A lower bound worked in full for peroxynitrous acid (HOONO), (4e, 4o)

The model geometry is planar Cs, with these bond lengths in Å: O1–O2 1.42; N–O2 1.36; N–O3 1.17; O1–H 0.97. Angles: N–O2–O1 112°, O3–N–O2 116°, H–O1–O2 98°. Dihedrals: O3–N–O2–O1 0°, N–O2–O1–H 180°. H is the Coulomb Hamiltonian of 4 electrons in the 4 natural orbitals of a ¹A′ CASSCF/cc-pVDZ solution, with 14 inner orbitals (12 a′, 2 a″) kept full.

Orbitals (Cs labels; main atomic weights):
1 (a′): σ(N–O2); O2 2p 55%, N 2p 37%
2 (a″): π(N–O3); O3 2p 60%, N 2p 38%
3 (a″): π*(N–O3); N 2p 54%, O3 2p 39%
4 (a′): σ*(N–O2); N 2p 42%, O2 2p 29%

With E_pq = Σ_σ a†_pσ a_qσ, and leaving out the constant energy of the nuclei and inner orbitals, H = Σ h_pq E_pq + ½ Σ (pq|rs)(E_pq E_rs − δ_qr E_ps). The integrals below, rounded to whole millihartrees (mEh), define this finite model, whose lower bounds say nothing about the continuum. Those not related to them by permutation symmetry are zero.
h₁₁ = −2364, h₂₂ = −2004, h₃₃ = −1689, h₄₄ = −1580, h₁₄ = −113, h₂₃ = 109
(11|11) = 745, (22|22) = 600, (33|33) = 631, (44|44) = 807, (11|22) = 395, (11|33) = 445, (11|44) = 747, (22|33) = 596, (22|44) = 445, (33|44) = 507
(12|12) = 7, (13|13) = 10, (14|14) = 224, (23|23) = 197, (24|24) = 12, (34|34) = 22
(11|14) = −65, (11|23) = −98, (12|13) = −7, (12|24) = 8, (12|34) = −9, (13|24) = −8, (13|34) = 12, (14|22) = 96, (14|23) = −30, (14|33) = 108, (14|44) = −19, (22|23) = 69, (23|33) = 26, (23|44) = −115, (24|34) = −14

Enclose its lowest singlet energy E by a trial state and a certificate short enough to check.

Energy bounds are rounded outwards (lower ones down, upper ones up), and floors on eigenvalues and the certificate's constant are rounded down. Gaps come from the printed energies.

The determinant Φ with occupations |2200⟩ has E₀ = 2h₁₁ + 2h₂₂ + (11|11) + (22|22) + 4(11|22) − 2(12|12) = −5825. These orthogonal functions have its spin:
E₃₂²Φ/2, with coupling to Φ (23|23) = 197, lies −2h₂₂ + 2h₃₃ − (22|22) + (33|33) − 4(11|22) + 4(11|33) + 2(12|12) − 2(13|13) = 855 above it
E₄₁²Φ/2, with coupling to Φ (14|14) = 224, lies −2h₁₁ + 2h₄₄ − (11|11) + (44|44) − 4(11|22) + 4(22|44) + 2(12|12) − 2(24|24) = 1820 above it
E₃₁²E₄₂²Φ/4, with coupling to Φ 0
On Φ and these, H − E₀ has the lower triangle [0; 197, 855; 224, 0, 1820; 0, 224, 197, 2709]. The coefficients 1, −0.22, −0.12, 0.03 give E ≤ −5825 − 74.7871/1.0637 ≤ −5895.30. Full CI, which is numerically exact, gives E ≤ −5896.464, so the correlation energy E₀ − E is 71.464 mEh.

On 4 electrons, H is a sum over pairs of K = (h + h′)/3 + v, where h and h′ act on the pair's two electrons and v is their repulsion. A singlet has on average 3 singlet and 3 triplet pairs. Each costs at least K's lowest eigenvalue for its spin (the D condition). The normalized pair 11 has 2×(−2364)/3 + 745 = −831.0, and 12 has (−2364 − 2004)/3 + 395 ± 7. Here are K's blocks, as rounded lower triangles, each with a floor on its eigenvalues that was proved by exact elimination.
Singlet 11, 14, 22, 23, 33, 44: [−831.0; −145.2, −343.7; 7.0, 11.3, −736.0; −9.9, −17.0, 149.0, −438.0; 10.0, 17.0, 197.0, 88.2, −495.0; 224.0, −80.1, 12.0, −19.8, 22.0, −246.3] ≥ −929.6
Singlet 12, 13, 24, 34: [−1054.0; −68.7, −896.0; 66.3, −39.0, −737.7; −38.0, 82.3, −92.7, −560.7] ≥ −1086.8
Triplet 12, 13, 24, 34: [−1068.0; −54.7, −916.0; −50.3, 21.0, −761.7; 22.0, −58.3, −64.7, −604.7] ≥ −1091.0
Triplet 14, 23: [−791.7; −1.0, −832.0] ≥ −832.1
So E ≥ −3×1086.8 − 3×1091.0 = −6533.4, a gap of 891% of the correlation energy.

Holes give the Q condition. The full shell has the Fock elements F₁₁ = −2364 + 745 + 2×395 − 7 + 2×445 − 10 + 2×747 − 224 = 1314, F₂₂ = −2004 + 600 + 2×395 − 7 + 2×596 − 197 + 2×445 − 12 = 1252, F₃₃ = −1689 + 631 + 2×445 − 10 + 2×596 − 197 + 2×507 − 22 = 1809, F₄₄ = −1580 + 807 + 2×747 − 224 + 2×445 − 12 + 2×507 − 22 = 2367, F₁₄ = 191 and F₂₃ = −201, and the energy tr(h + F) = −895. Its 4 holes have −F for h and the same repulsion, and form 3 singlet and 3 triplet pairs.
Singlet 11, 14, 22, 23, 33, 44: [−131.0; −182.0, −256.0; 7.0, 11.3, −234.7; −9.9, −17.0, 192.3, −227.3; 10.0, 17.0, 197.0, 131.5, −575.0; 224.0, −116.9, 12.0, −19.8, 22.0, −771.0] ≥ −850.5
Singlet 12, 13, 24, 34: [−453.3; −38.0, −586.0; 40.3, −39.0, −749.3; −38.0, 56.3, −62.0, −863.0] ≥ −895.4
Triplet 12, 13, 24, 34: [−467.3; −24.0, −606.0; −24.3, 21.0, −773.3; 22.0, −32.3, −34.0, −907.0] ≥ −917.9
Triplet 14, 23: [−704.0; −1.0, −621.3] ≥ −704.1
So E ≥ −895 − 3×895.4 − 3×917.9 = −6334.9, a gap of 614%.

Subtracting squares first does better. Let γ_pq = ⟨E_pq⟩ and Γ_pq,rs = Σ_στ ⟨a†_pσ a†_qτ a_sτ a_rσ⟩ = Γ_qp,sr = Γ_rs,pq in a real state, so that ⟨H⟩ = Σ h_pq γ_pq + ½ Σ (pr|qs) Γ_pq,rs. ‖B‖² is ⟨B†B⟩ summed over any spin components, P†_pq = a†_p↑a†_q↓ + a†_q↑a†_p↓ (one term if p = q), and σ_pq = a†_p σ a_q with Pauli's matrices.
s₁ = ‖P†₂₂ + 0.54P†₂₃ + 0.22P†₃₃‖² = 1.6316 − 1.2916γ₂₂ − 0.34γ₃₃ − 1.3176γ₂₃ + 0.5Γ₂₂,₂₂ + 0.2916Γ₂₃,₂₃ + 0.2916Γ₂₃,₃₂ + 0.0242Γ₃₃,₃₃ + 1.08Γ₂₂,₂₃ + 0.22Γ₂₂,₃₃ + 0.2376Γ₂₃,₃₃
s₂ = ‖P†₁₁ − 0.89P†₁₄ + 0.12P†₄₄‖² = 2.5986 − 1.7921γ₁₁ − 0.8065γ₄₄ + 1.9936γ₁₄ + 0.5Γ₁₁,₁₁ + 0.7921Γ₁₄,₁₄ + 0.7921Γ₁₄,₄₁ + 0.0072Γ₄₄,₄₄ − 1.78Γ₁₁,₁₄ + 0.12Γ₁₁,₄₄ − 0.2136Γ₁₄,₄₄
s₃ = ‖σ₁₄ − 0.12σ₄₁ + 0.02σ₃₂‖² = 0.0432γ₁₁ + 0.0012γ₂₂ + 3γ₄₄ − 2.0288Γ₁₄,₁₄ − 1.0144Γ₁₄,₄₁ − 0.0008Γ₂₃,₂₃ − 0.0004Γ₂₃,₃₂ + 0.72Γ₁₁,₄₄ − 0.08Γ₁₂,₃₄ − 0.04Γ₁₂,₄₃ + 0.0096Γ₁₃,₂₄ + 0.0048Γ₁₃,₄₂
s₄ = ‖E₁₄ + 0.13E₄₁ − 0.08E₂₃ − 0.07E₃₂‖² = 0.0169γ₁₁ + 0.0049γ₂₂ + 0.0064γ₃₃ + γ₄₄ + 1.0169Γ₁₄,₄₁ + 0.0113Γ₂₃,₃₂ + 0.26Γ₁₁,₄₄ − 0.1608Γ₁₂,₄₃ − 0.1782Γ₁₃,₄₂ + 0.0112Γ₂₂,₃₃
s₅ = ‖P†₂₂ + 0.22P†₃₃ + 0.04P†₄₄ + 0.03P†₁₁‖² = 1.0509 − 0.0009γ₁₁ − γ₂₂ − 0.0484γ₃₃ − 0.0016γ₄₄ + 0.00045Γ₁₁,₁₁ + 0.5Γ₂₂,₂₂ + 0.0242Γ₃₃,₃₃ + 0.0008Γ₄₄,₄₄ + 0.03Γ₁₁,₂₂ + 0.0066Γ₁₁,₃₃ + 0.0012Γ₁₁,₄₄ + 0.22Γ₂₂,₃₃ + 0.04Γ₂₂,₄₄ + 0.0088Γ₃₃,₄₄
s₆ = ‖σ₂₂ − 0.31σ₁₄‖² = 3γ₂₂ + 0.2883γ₄₄ − 0.1922Γ₁₄,₁₄ − 0.0961Γ₁₄,₄₁ − 3Γ₂₂,₂₂ + 1.24Γ₁₂,₂₄ + 0.62Γ₁₂,₄₂
s₇ = ‖E₁₂ − 0.75E₁₃‖² = γ₂₂ + 0.5625γ₃₃ − 1.5γ₂₃ + Γ₁₂,₂₁ + 0.5625Γ₁₃,₃₁ − 1.5Γ₁₂,₃₁
s₈ = ‖E₂₃ + 0.21E₃₂ + 0.1E₁₄ − 0.04E₄₁‖² = 0.0016γ₁₁ + 0.0441γ₂₂ + γ₃₃ + 0.01γ₄₄ + 0.0116Γ₁₄,₄₁ + 1.0441Γ₂₃,₃₂ − 0.008Γ₁₁,₄₄ − 0.038Γ₁₂,₄₃ + 0.1832Γ₁₃,₄₂ + 0.42Γ₂₂,₃₃

In ⟨H⟩ − 267.2s₁ − 162s₂ − 144.7s₃ − 296s₄ − 175s₅ − 11.3s₆ − 8s₇ − 58s₈, these coefficients change:
constant: −1.6316×267.2 − 2.5986×162 − 1.0509×175 ≥ −1040.85
γ₁₁: −2364 + 1.7921×162 − 0.0432×144.7 − 0.0169×296 + 0.0009×175 − 0.0016×58 ≈ −2084.87
γ₂₂: −2004 + 1.2916×267.2 − 0.0012×144.7 − 0.0049×296 + 175 − 3×11.3 − 8 − 0.0441×58 ≈ −1529.97
γ₃₃: −1689 + 0.34×267.2 − 0.0064×296 + 0.0484×175 − 0.5625×8 − 58 ≈ −1654.08
γ₄₄: −1580 + 0.8065×162 − 3×144.7 − 296 + 0.0016×175 − 0.2883×11.3 − 0.01×58 ≈ −2183
γ₁₄: −226 − 1.9936×162 ≈ −548.96
γ₂₃: 218 + 1.3176×267.2 + 1.5×8 ≈ 582.06
Γ₁₁,₁₁: 372.5 − 0.5×162 − 0.00045×175 ≈ 291.42
Γ₁₂,₂₁: 7 − 8 = −1
Γ₁₃,₃₁: 10 − 0.5625×8 = 5.5
Γ₁₄,₁₄: 747 − 0.7921×162 + 2.0288×144.7 + 0.1922×11.3 ≈ 914.42
Γ₁₄,₄₁: 224 − 0.7921×162 + 1.0144×144.7 − 1.0169×296 + 0.0961×11.3 − 0.0116×58 ≈ −58.13
Γ₂₂,₂₂: 300 − 0.5×267.2 − 0.5×175 + 3×11.3 = 112.8
Γ₂₃,₂₃: 596 − 0.2916×267.2 + 0.0008×144.7 ≈ 518.2
Γ₂₃,₃₂: 197 − 0.2916×267.2 + 0.0004×144.7 − 0.0113×296 − 1.0441×58 ≈ 55.24
Γ₃₃,₃₃: 315.5 − 0.0242×267.2 − 0.0242×175 ≈ 304.8
Γ₄₄,₄₄: 403.5 − 0.0072×162 − 0.0008×175 ≈ 402.19
Γ₁₁,₁₄: −130 + 1.78×162 = 158.36
Γ₁₁,₂₂: 7 − 0.03×175 = 1.75
Γ₁₁,₃₃: 10 − 0.0066×175 ≈ 8.85
Γ₁₁,₄₄: 224 − 0.12×162 − 0.72×144.7 − 0.26×296 − 0.0012×175 + 0.008×58 = 23.67
Γ₁₂,₂₄: 16 − 1.24×11.3 ≈ 1.99
Γ₁₂,₃₁: −14 + 1.5×8 = −2
Γ₁₂,₃₄: −16 + 0.08×144.7 ≈ −4.42
Γ₁₂,₄₂: 192 − 0.62×11.3 ≈ 184.99
Γ₁₂,₄₃: −60 + 0.04×144.7 + 0.1608×296 + 0.038×58 ≈ −4.41
Γ₁₃,₂₄: −18 − 0.0096×144.7 ≈ −19.39
Γ₁₃,₄₂: −60 − 0.0048×144.7 + 0.1782×296 − 0.1832×58 ≈ −18.57
Γ₁₄,₄₄: −38 + 0.2136×162 ≈ −3.4
Γ₂₂,₂₃: 138 − 1.08×267.2 ≈ −150.58
Γ₂₂,₃₃: 197 − 0.22×267.2 − 0.0112×296 − 0.22×175 − 0.42×58 ≈ 72.04
Γ₂₂,₄₄: 12 − 0.04×175 = 5
Γ₂₃,₃₃: 52 − 0.2376×267.2 ≈ −11.49
Γ₃₃,₄₄: 22 − 0.0088×175 = 20.46
Sharing each, unrounded, among its equal moments gives new integrals, and a new K.
Singlet 11, 14, 22, 23, 33, 44: [−807.07; −17.41, −566.33; 1.75, 11.31, −794.38; −9.90, −17.00, 30.72, −487.91; 8.85, 16.97, 72.04, 129.07, −493.12; 23.67, −131.79, 5.00, −19.80, 20.46, −650.95] ≥ −811.37
Singlet 12, 13, 24, 34: [−810.94; −1.99, −795.81; 2.00, −18.98, −780.66; −4.42, 28.51, −31.99, −750.03] ≥ −811.28
Triplet 12, 13, 24, 34: [−808.94; 0.01, −806.81; −0.01, −0.41, −804.66; −0.01, −4.51, −3.99, −794.03] ≥ −808.98
Triplet 14, 23: [−450.08; −1.00, −598.39] ≥ −598.40
So E ≥ −1040.85 − 3×811.37 − 3×808.98 = −5901.90, a gap of 7.6%, and with the short trial state −5901.90 ≤ E ≤ −5895.30.

What each square buys, with the weights optimized afresh each time:
square | E ≥ with those up to it | E ≥ with all but it
s₁ | −6176 | −6161
s₂ | −6002.4 | −6037.8
s₃ | −5952.9 | −5933.6
s₄ | −5940.6 | −5933.1
s₅ | −5931.5 | −5938.8
s₆ | −5910.9 | −5914.6
s₇ | −5906.7 | −5910.5
s₈ | −5901.7 | −5906.7

A semidefinite program over all squares of aa, a†a† and a†a (DQG) certifies −5897.715 (a gap of 1.8%, in 0.03 s). Adding T1 and T2′, the sums of two squares of cubic operators whose three-electron terms cancel, gives −5896.473 (a gap of 0.013%, in 0.08 s).